Tangent bounds for a 2D quantum dot with 15 electrons (8 up, 7 down) at coupling 1/2

In the 2D continuum and in oscillator units, 15 electrons (8 up, 7 down) have H = Σ (pᵢ² + rᵢ²)/2 + Σ 1/(2rᵢⱼ), with 105 pairs. Bound the lowest energy E.

Final and intermediate bounds are rounded outwards (lower ones down, upper ones up), with their coefficients rounded in the safe direction. Gaps come from the printed bounds.

1. No repulsion. The shells hold 1, 2, 3, 2 up and 1, 2, 3, 1 down, with 25 quanta in all, so E ≥ 25 + 15 = 40.

2. One tangent. 1/r is convex in r², so 1/r ≥ 3/(2d) − r²/(2d³) for any d > 0, which leaves a solvable oscillator. The sum of rᵢⱼ² is the particle number times the sum of squared distances from the centre of mass, so only the relative modes soften, to a frequency Ω. Here Ω² = 1 − 7.5/d³ and the constant is 78.75/d. Filling shells, the relative modes give at least 39Ω. At and near the optimized d:
d = 2.4: Ω = √(1 − 7.5/2.4³) ≥ 0.6763 and E ≥ 1 + 39·0.6763 + 78.75/2.4 ≥ 60.18
d = 2.7: Ω = √(1 − 7.5/2.7³) ≥ 0.7867 and E ≥ 1 + 39·0.7867 + 78.75/2.7 ≥ 60.84
d = 3.3: Ω = √(1 − 7.5/3.3³) ≥ 0.8895 and E ≥ 1 + 39·0.8895 + 78.75/3.3 ≥ 59.55

3. A determinant. Fill the unit oscillator's orbitals, labelled by right and left circular quanta: (0,0) (1,0) (0,1) (2,0) (1,1) (0,2) (3,0) (0,3) for spin up; (0,0) (1,0) (0,1) (2,0) (1,1) (0,2) (3,0) for spin down. The pair distribution follows from the form factors ⟨a|e^(ik·r)|b⟩, quoted without e^(−x/2), where x = k²/2. Each mode contributes the Laguerre polynomial Lₙ(y) on the diagonal, and the squared modulus (m!/n!)y^(n−m)[Lₘ^(n−m)(y)]² between m < n quanta, with y = x/2.
The diagonal form factors sum to 15 − 25x/2 + 17x²/8 − x³/16, whose square is 225 − 375x + 220x² − 55x³ + 389x⁴/64 − 17x⁵/64 + x⁶/256.
Exchange removes the sum of all squared moduli, 8 + 11x²/2 − x³ + 23x⁴/96 + x⁵/96 + x⁶/576 (spin up) and 7 + 19x²/4 − x³ + 47x⁴/192 + x⁵/192 + x⁶/2304 (spin down).
Halving the rest, Σ⟨e^(ik·rᵢⱼ)⟩ = (105 − 375x/2 + 839x²/8 − 53x³/2 + 179x⁴/64 − 9x⁵/64 + x⁶/1152)e^(−x). By Fourier transformation, xʲe^(−x) adds to ⟨rˢ⟩ the Gaussian's value times (−s/2)(1 − s/2)…(j − 1 − s/2).
In Σ⟨1/rᵢⱼ⟩ the powers of x count as 1, 1/2, 3/4, 15/8, … times √(π/2), which gives (105 − 375/4 + 2517/32 − 795/16 + 18795/1024 − 8505/2048 + 1155/8192)·√(π/2) ≤ 68.383.
No particle can lose a quantum, so the centre of mass is in its ground state, and the relative motion has the oscillator energy 25 + 14 = 39, half of it kinetic.

4. The upper bound. Stretching only the relative coordinates by t gives ⟨H⟩ ≤ 1 + 39/(2t²) + 39t²/2 + 34.192/t. At t = 1.2, E ≤ 71.12.

Result: 60.84 ≤ E ≤ 71.12. The gap is 33.0% of the trial energy's rise above step 1, 31.12. The trial state's pairs have an rms distance of 1.2·√(15·39/105) ≈ 2.83 and a mean 1/r of 0.543, where step 2's tangent at d = 2.7 credits them with 0.352.

The single tangent and the same determinant at other couplings, with gaps relative to the upper bound's rise above 40:
Coupling 0.1: 44.385 ≤ 1 + 39·√(1 − 1.5/2.4³) + 15.75/2.4 ≤ E ≤ 1 + (39/2)(1.04² + 1/1.04²) + 6.8383/1.04 ≤ 46.696, a gap of 34.5%
Coupling 0.3: 52.819 ≤ 1 + 39·√(1 − 4.5/2.55³) + 47.25/2.55 ≤ E ≤ 1 + (39/2)(1.12² + 1/1.12²) + 20.5149/1.12 ≤ 59.323, a gap of 33.7%
Coupling 0.75: 70.41 ≤ 1 + 39·√(1 − 11.25/2.8³) + 118.125/2.8 ≤ E ≤ 1 + (39/2)(1.28² + 1/1.28²) + 51.28725/1.28 ≤ 84.92, a gap of 32.3%
Coupling 1.25: 88.25 ≤ 1 + 39·√(1 − 18.75/3.1³) + 196.875/3.1 ≤ E ≤ 1 + (39/2)(1.42² + 1/1.42²) + 85.47875/1.42 ≤ 110.19, a gap of 31.3%
Coupling 2.5: 127.65 ≤ 1 + 39·√(1 − 37.5/3.6³) + 393.75/3.6 ≤ E ≤ 1 + (39/2)(1.7² + 1/1.7²) + 170.9575/1.7 ≤ 164.67, a gap of 29.7%

Second case. 15 electrons (8 up, 7 down) have H = Σ (pᵢ² + rᵢ²)/2 + Σ 4/rᵢⱼ, with 105 pairs.

1. No repulsion. As in the last case.

2. One tangent. Here Ω² = 1 − 60/d³ and the constant is 630/d. Filling shells, the relative modes give at least 39Ω. At and near the optimized d:
d = 4.1: Ω = √(1 − 60/4.1³) ≥ 0.3597 and E ≥ 1 + 39·0.3597 + 630/4.1 ≥ 168.6
d = 5.1: Ω = √(1 − 60/5.1³) ≥ 0.7400 and E ≥ 1 + 39·0.7400 + 630/5.1 ≥ 153.3

3. A determinant. As in the last case.

4. The upper bound. Stretching only the relative coordinates by t gives ⟨H⟩ ≤ 1 + 39/(2t²) + 39t²/2 + 273.54/t. At t = 2, E ≤ 220.7.

Result: 168.6 ≤ E ≤ 220.7. The gap is 28.8% of the trial energy's rise above step 1, 180.7. The trial state's pairs have an rms distance of 2·√(15·39/105) ≈ 4.72 and a mean 1/r of 0.326, where step 2's tangent at d = 4.1 credits them with 0.204.

The single tangent and the same determinant at other couplings, with gaps relative to the upper bound's rise above 40:
Coupling 0.8: 72.27 ≤ 1 + 39·√(1 − 12/2.84³) + 126/2.84 ≤ E ≤ 1 + (39/2)(1.3² + 1/1.3²) + 54.7064/1.3 ≤ 87.58, a gap of 32.2%
Coupling 2.4: 124.71 ≤ 1 + 39·√(1 − 36/3.55³) + 378/3.55 ≤ E ≤ 1 + (39/2)(1.7² + 1/1.7²) + 164.1192/1.7 ≤ 160.65, a gap of 29.8%
Coupling 6: 217.14 ≤ 1 + 39·√(1 − 90/4.6³) + 945/4.6 ≤ E ≤ 1 + (39/2)(2.2² + 1/2.2²) + 410.298/2.2 ≤ 285.91, a gap of 28.0%
Coupling 10: 301.1 ≤ 1 + 39·√(1 − 150/5.4³) + 1575/5.4 ≤ E ≤ 1 + (39/2)(2.6² + 1/2.6²) + 683.83/2.6 ≤ 398.8, a gap of 27.2%
Coupling 20: 473.9 ≤ 1 + 39·√(1 − 300/6.73³) + 3150/6.73 ≤ E ≤ 1 + (39/2)(3.3² + 1/3.3²) + 1367.66/3.3 ≤ 629.6, a gap of 26.4%